A bulk donor with Rashba coupling, in an in-plane Zeeman field

In effective atomic units, H = ½p² + 0.6(σ_xp_y − σ_yp_x) − 0.2σ_x − 1/r, with Pauli matrices σ. Enclose E, the lowest level with even parity under x → −x combined with σ_x and even parity in z, in the 3D continuum.

Bounds are rounded outwards (lower ones down, upper ones up). Gaps and percentages come from the printed numbers.

Without the attraction, H₀ has the lowest band ½p² − √((0.6p_y − 0.2)² + (0.6p_x)²). At its minimum the spin lies along the field, and the energy is E₀ = −0.6²/2 − 0.2 = −0.38. Below, a label (m, spin) stands for its normalized projection on the mirror sector, so that m = 0 with ↑ has the spinor (|↑⟩ + |↓⟩)/√2.

Absorbing the coupling into a matrix gauge field costs at most (0.36 + 0.36)/2, so the diamagnetic inequality gives E ≥ −0.5 − 0.36 − 0.2 = −1.06. Giving 0.31p² to the attraction puts its lowest level in this sector, n = 1, at −0.5/0.62. Then the band of H₀ − 0.31p² starts at −0.6²/0.76 − 0.2 = −64/95. Together, E ≥ −1.4802. From above, the trial function e^(−λr) with nℓ, m, spin = 1s, 0, ↑ has ⟨H⟩ = 0.5λ² − λ − 0.2, and λ = 1 gives E ≤ −0.7.

To prove E ≥ ε, show that H − ε has no negative eigenvalue. For a share t of the kinetic energy, write H − ε = [t(p² + λ²)/2 − 1/r] + W. The bracket is diagonal in the Sturmians, which are Coulomb functions with the common exponent λ and ⟨1/r⟩ = 1. Its entries are tλn − 1, with n = radial nodes + ℓ + 1, so only the first few are negative. If W ≥ 0, then W ≥ WP(PWP)⁻¹PW for any projector P (Aronszajn), and with P on a few Sturmians that leaves a finite matrix. For one function φ, with w = ⟨s, Wφ⟩ on each Sturmian s, the determinant changes sign, so that one negative eigenvalue is lifted, if ⟨φ, Wφ⟩ + Σw²/(tλn − 1) < 0. Sturmians left out of a table have w = 0.

Take t = 0.56, λ = 1.3 and ε = −1.11. Then the band of H₀ − 0.28p² starts at −0.6²/0.88 − 0.2 = −67/110. That is at least ε + tλ²/2 = −0.6368, so W ≥ 0. For the single Sturmian φ with nℓ, m, spin = 1s, 0, ↑,
  Wφ = [0.572/r + 0.265 + 0.6(σ_xp_y − σ_yp_x) − 0.2σ_x]φ.
The table has each operator's element between s and φ at λ = 1. By scaling, w is their sum with the weights 0.265/1.3 ≈ 0.20385, 0.6 and −0.2/1.3 ≈ −0.15385, plus 0.572 for s = φ.
s (nℓ, m, spin) | overlap | σ_xp_y − σ_yp_x | σ_x | w | tλn − 1 | w²/(tλn − 1)
1s, 0, ↑ | 1 | 0 | 1 | 0.6220 | −0.272 | −1.422
2s, 0, ↑ | −√2/2 | 0 | −√2/2 | −0.03536 | 0.456 | 0.0027
2p, 1, ↓ | 0 | −1 | 0 | −0.6000 | 0.456 | 0.7895
The last column and ⟨φ, Wφ⟩ = 0.6220 add up to −0.0078 < 0. That lifts the bracket's only negative entry, so E ≥ −1.11.

A mixture φ = Σ c·s does better, at t = 0.53, λ = 1.2 and ε = −0.983. Then the band of H₀ − 0.265p² starts at −0.6²/0.94 − 0.2 = −137/235. That covers ε + tλ²/2 = −0.6014. With ⟨X⟩ for ⟨s, Xφ⟩ at λ = 1.2,
  w = ⟨s, Wφ⟩ = 0.564·n·c + 0.263⟨1⟩ + 0.6⟨σ_xp_y − σ_yp_x⟩ − 0.2⟨σ_x⟩.
s (nℓ, m, spin) | c | ⟨1⟩ | ⟨σ_xp_y − σ_yp_x⟩ | ⟨σ_x⟩ | w | tλn − 1 | w²/(tλn − 1)
1s, 0, ↑ | 20 | 16.67 | −6.000 | 16.67 | 8.730 | −0.364 | −209.4
2s, 0, ↑ | 0 | −11.785 | 0 | −11.785 | −0.7425 | 0.272 | 2.027
2p, 1, ↑ | 1 | 1.667 | 0 | 10.00 | −0.4336 | 0.272 | 0.69
2p, 1, ↓ | 6 | 10.00 | −20.00 | 1.667 | −2.935 | 0.272 | 31.67
3s, 0, ↑ | 0 | 0 | 3.464 | 0 | 2.078 | 0.908 | 4.756
3p, 1, ↑ | 0 | −0.8333 | 0 | −5.000 | 0.7808 | 0.908 | 0.67
3p, 1, ↓ | 0 | −5.000 | 0 | −0.8333 | −1.148 | 0.908 | 1.5
3d, 2, ↓ | 0 | 0 | −2.000 | 0 | −1.200 | 0.908 | 1.586
3d, 0, ↑ | 0 | 0 | −4.899 | 0 | −2.939 | 0.908 | 9.513
Here Σ cw = 156.6 and the last column sums to −157.0. Their total is negative, so E ≥ −0.983.

Now P takes all Sturmians with n ≤ N. The upper bound is Rayleigh–Ritz's in the same shells, with its own λ, and both are checked in interval arithmetic.
N | functions | λ | t | lower | upper | gap/binding | seconds, given λ
1 | 1 | 1.3 | 0.56 | −1.11 | −0.70 | 0.71 | 0.009
2 | 4 | 1.3 | 0.49 | −0.978 | −0.935 | 0.074 | 0.009
3 | 10 | 1.3 | 0.48 | −0.9620 | −0.9567 | 0.0091 | 0.009
5 | 35 | 1.3 | 0.48 | −0.959889 | −0.959843 | 7.9e-5 | 0.01
7 | 84 | 1.3 | 0.48 | −0.95987268 | −0.95987235 | 5.7e-7 | 0.02
The binding energy obeys 0.57987235 ≤ E₀ − E ≤ 0.57987268, and relative gaps use its lower end. The earlier lower bounds fall short of the best upper one by 17% (diamagnetic inequality), 90% (shared kinetic energy), 26% (one-function projection) and 4.0% (mixture).

Perturbation theory from −1/2 adds −0.2 at first order, and −0.36 (ℓ = 1) at second order. Its total, −1.060, is below the best lower bound by 17% of the binding energy.

Keeping only the lowest angular momenta, at N = 5 and the same λ, with t searched afresh:
max ℓ | its weight in ψ at N = 7 (uncertified) | lower | upper
0 | 0.7464 | −1.10 | −0.69
1 | 0.2334 | −0.974 | −0.942
2 | 0.0182 | −0.9614 | −0.9579
3 | 0.0018 | −0.95998 | −0.95971

The best Ritz function's moments (uncertified), with the first trial's in brackets, are ⟨1/r⟩ ≈ 1.08 (1.00), ⟨r⟩ ≈ 1.36 (1.50), ⟨σ_xp_y − σ_yp_x⟩ ≈ −0.813 (0) and ⟨σ_x⟩ ≈ 0.878 (1.00).

Other levels, bounded the same way:
sector | level | lower | upper | level − E ≥ | ≤
odd mirror parity, even in z | 1 | −0.69831 | −0.69829 | 0.26156 | 0.26159
even mirror parity, odd in z | 1 | −0.52608 | −0.52607 | 0.43379 | 0.43381
odd mirror parity, odd in z | 1 | −0.46255 | −0.46238 | 0.49732 | 0.49750

Varying a factor on the coupling:
factor | E₀ | binding at least | at most
0.3 | −0.2162 | 0.50898 | 0.50901
0.7 | −0.2882 | 0.54383 | 0.54384
1 | −0.38 | 0.57987 | 0.57988
1.4 | −0.5528 | 0.63278 | 0.63280